Order of two Bloch levels at Γ in a rhombohedral lattice with space group R32

A particle in the infinite continuum has H = −∇² + V, with

V = 0.3 C₁ + 0.2 C₂
C₁ = cos(x + z) + cos(y − z) + cos(x − y − z)
C₂ = sin(2x − y) − sin(x − 2y) − sin(x + y)

The coordinates are the phases bᵢ·r of the conventional cell's reciprocal basis, so ∇² = ∂x² + ∂x∂y + ∂y² + 0.75∂z², with energies in units of ħ²b₁²/2m. Reciprocal vectors G = (h, j, l) have integer entries with j + l − h divisible by 3, and |G|² = h² + hj + j² + 0.75l².

At Bloch vector k = (0, 0, 0), sector A is even under (x, y, z) → (−x, −x + y, −z) and (x − y, −y, −z). Sector B is even under (−x + y, −x, z), and odd under (−x, −x + y, −z). Bound their lowest levels, E_A and E_B, and Δ = E_B − E_A.

Bounds are rounded outwards (lower ones down, upper ones up). Percentages and bounds on Δ come from the printed numbers.

Term by term V ≥ −(0.3×3 + 0.2×3) = −1.5, and subdividing the cell proves V ≥ v = −0.901.

Sector A has symmetrized waves of kinetic energy 0, 1.75, 3, …, of which seven are needed.

function | kinetic energy t | mean square
f₁ = 1 | 0 | 1
f₂ = cos(x + z) + cos(y − z) + cos(x − y − z) | 1.75 | 3/2
f₃ = cos(2x − y) + cos(x − 2y) + cos(x + y) | 3 | 3/2
f₄ = sin(2x − y) − sin(x − 2y) − sin(x + y) | 3 | 3/2
f₅ = cos(x − 2z) + cos(y + 2z) + cos(x − y + 2z) | 4 | 3/2
f₆ = cos(2x + 2z) + cos(2y − 2z) + cos(2x − 2y − 2z) | 7 | 3/2
f₇ = sin(3x − 2y − z) + sin(3x − y + z) − sin(2x − 3y − z) − sin(2x + y + z) − sin(x − 3y + z) − sin(x + 2y − z) | 7.75 | 3

C₁f₁ = f₂
C₂f₁ = f₄
Vf₁ = 0.3 f₂ + 0.2 f₄
C₁f₂ = (3/2) f₁ + f₃ + f₅ + (1/2) f₆
C₂f₂ = (1/2) f₇
Vf₂ = 0.45 f₁ + 0.3 f₃ + 0.3 f₅ + 0.15 f₆ + 0.1 f₇

So f₁ has energy θ = 0, and squared couplings (after normalization) w₂ = 0.3²×(3/2) = 0.135 and w₄ = 0.2²×(3/2) = 0.06. Orthogonal to f₁ and f₂, H ≥ t + v ≥ 3 − 0.901 = 2.099. So E = −0.104 is a lower bound if the Schur complement of H − E on f₁ and f₂ is nonnegative. Each other function lowers that by at most the product of its couplings over t + v − E, which leaves [[a, b], [b, c]], with
a = 0.104 − 0.06/2.203 ≥ 0.0767
c = 2.781 − 0.135/2.203 − 0.135/3.203 − 0.03375/6.203 − 0.03/6.953 ≥ 2.6678
b = 0.45
As a > 0 and ac ≥ b², E_A ≥ −0.104. From above, f₁ + u f₂ has energy (0.9 u + 2.625 u²)/(1 + 1.5 u²), and u = −0.16 gives E_A ≤ −0.073.

Sector B starts at t = 1.75, 4, 4.75, …, of which eight are needed.

function | t | mean square
g₁ = sin(x + z) − sin(y − z) − sin(x − y − z) | 1.75 | 3/2
g₂ = sin(x − 2z) − sin(y + 2z) − sin(x − y + 2z) | 4 | 3/2
g₃ = sin(2x − z) − sin(2y + z) − sin(2x − 2y + z) | 4.75 | 3/2
g₄ = sin 3z | 6.75 | 1/2
g₅ = sin(2x + 2z) − sin(2y − 2z) − sin(2x − 2y − 2z) | 7 | 3/2
g₆ = cos(3x − 2y − z) − cos(3x − y + z) − cos(2x − 3y − z) + cos(2x + y + z) + cos(x − 3y + z) − cos(x + 2y − z) | 7.75 | 3
g₇ = [cos(2x − y) + cos(x − 2y) + cos(x + y)] sin 3z | 9.75 | 3/4
g₈ = cos(3x − 2y + 2z) − cos(3x − y − 2z) − cos(2x − 3y + 2z) + cos(2x + y − 2z) + cos(x − 3y − 2z) − cos(x + 2y + 2z) | 10 | 3

C₁g₁ = −g₂ + (1/2) g₅
C₂g₁ = (1/2) g₆
Vg₁ = −0.3 g₂ + 0.15 g₅ + 0.1 g₆
C₁g₂ = −g₁ + (1/2) g₃ − (3/2) g₄ − g₇
C₂g₂ = (1/2) g₈
Vg₂ = −0.3 g₁ + 0.15 g₃ − 0.45 g₄ − 0.3 g₇ + 0.1 g₈

Here θ = 1.75, and w₂ = 0.3² = 0.09, w₅ = 0.15² = 0.0225 and w₆ = 0.1²×2 = 0.02. Keeping g₁ and g₂, with E = 1.7012 below 4.75 − 0.901:
a = 0.0488 − 0.0225/4.3978 − 0.02/5.1478 ≥ 0.03979
c = 2.2988 − 0.0225/2.1478 − 0.0675/4.1478 − 0.045/7.1478 − 0.02/7.3978 ≥ 2.26305
b = −0.3
As a > 0 and ac ≥ b², E_B ≥ 1.7012. From above, g₁ + u g₂ has energy (1.75 − 0.6 u + 4 u²)/(1 + u²), and u = 0.13 gives E_B ≤ 1.7107.

So far 1.7742 ≤ Δ ≤ 1.8147, which already puts A lower. Now let P project on a sector's n functions of least kinetic energy, listed above or not. Ritz's upper bound ignores the rest. Schur's lower bound keeps the couplings to them, but lowers V to −0.901 among them. Aronszajn's lowers W = V + 0.901 ≥ 0 to WP(PWP)⁻¹PW, and also bounds the second level, which Temple's inequality needs.

sector | n | Ritz (upper) | Schur | Aronszajn | Temple | (upper − best lower)/splitting | time
A | 1 | 0.00 | −0.17 | −0.14 | −0.18 | 7.8% | 4 ms
A | 4 | −0.0932 | −0.0949 | −0.0948 | −0.0971 | 0.089% | 3 ms
A | 10 | −0.094526 | −0.094565 | −0.094565 | −0.094713 | 0.0022% | 4 ms
A | 22 | −0.09456099 | −0.09456124 | −0.09456124 | −0.09456315 | 1.4×10⁻⁵% | 5 ms
B | 1 | 1.750 | 1.677 | 1.682 | 1.661 | 3.8% | 4 ms
B | 3 | 1.7106 | 1.7013 | 1.7014 | 1.6911 | 0.51% | 4 ms
B | 7 | 1.70295 | 1.70273 | 1.70273 | 1.70225 | 0.012% | 4 ms
B | 17 | 1.7027610 | 1.7027556 | 1.7027556 | 1.7027287 | 0.00030% | 4 ms

Hence 1.79731659 ≤ Δ ≤ 1.79732224, and A is lower. Among all the levels at this k (uncertified), E_A is band 1.

First-order perturbation theory gives Δ = 1.75. Second order gives 0 − 0.135/1.75 − 0.06/3 ≈ −0.09714 for A, which is provably too low, by about 0.14% of |Δ|. For B it gives 1.75 − 0.09/2.25 − 0.0225/5.25 − 0.02/6 ≈ 1.70238, which is provably too low, by about 0.021% of |Δ|.

Against E_B ≈ 1.7027559 (from a more precise calculation), at n = 7 the Ritz value, 1.7029441, is 0.0001882 too high and the Schur bound, 1.7027332, is 0.0000227 too low. The omitted part of the state has mean kinetic energy 9.9 and mean potential −0.03 (uncertified), where the bound assumes −0.901. Giving every omitted function the least of their kinetic energies, 9, makes the Schur bound 1.7026995, which multiplies its error by 2.5. Using the floor −1.5 instead makes the Schur bound 1.7027143, which multiplies its error by 1.8.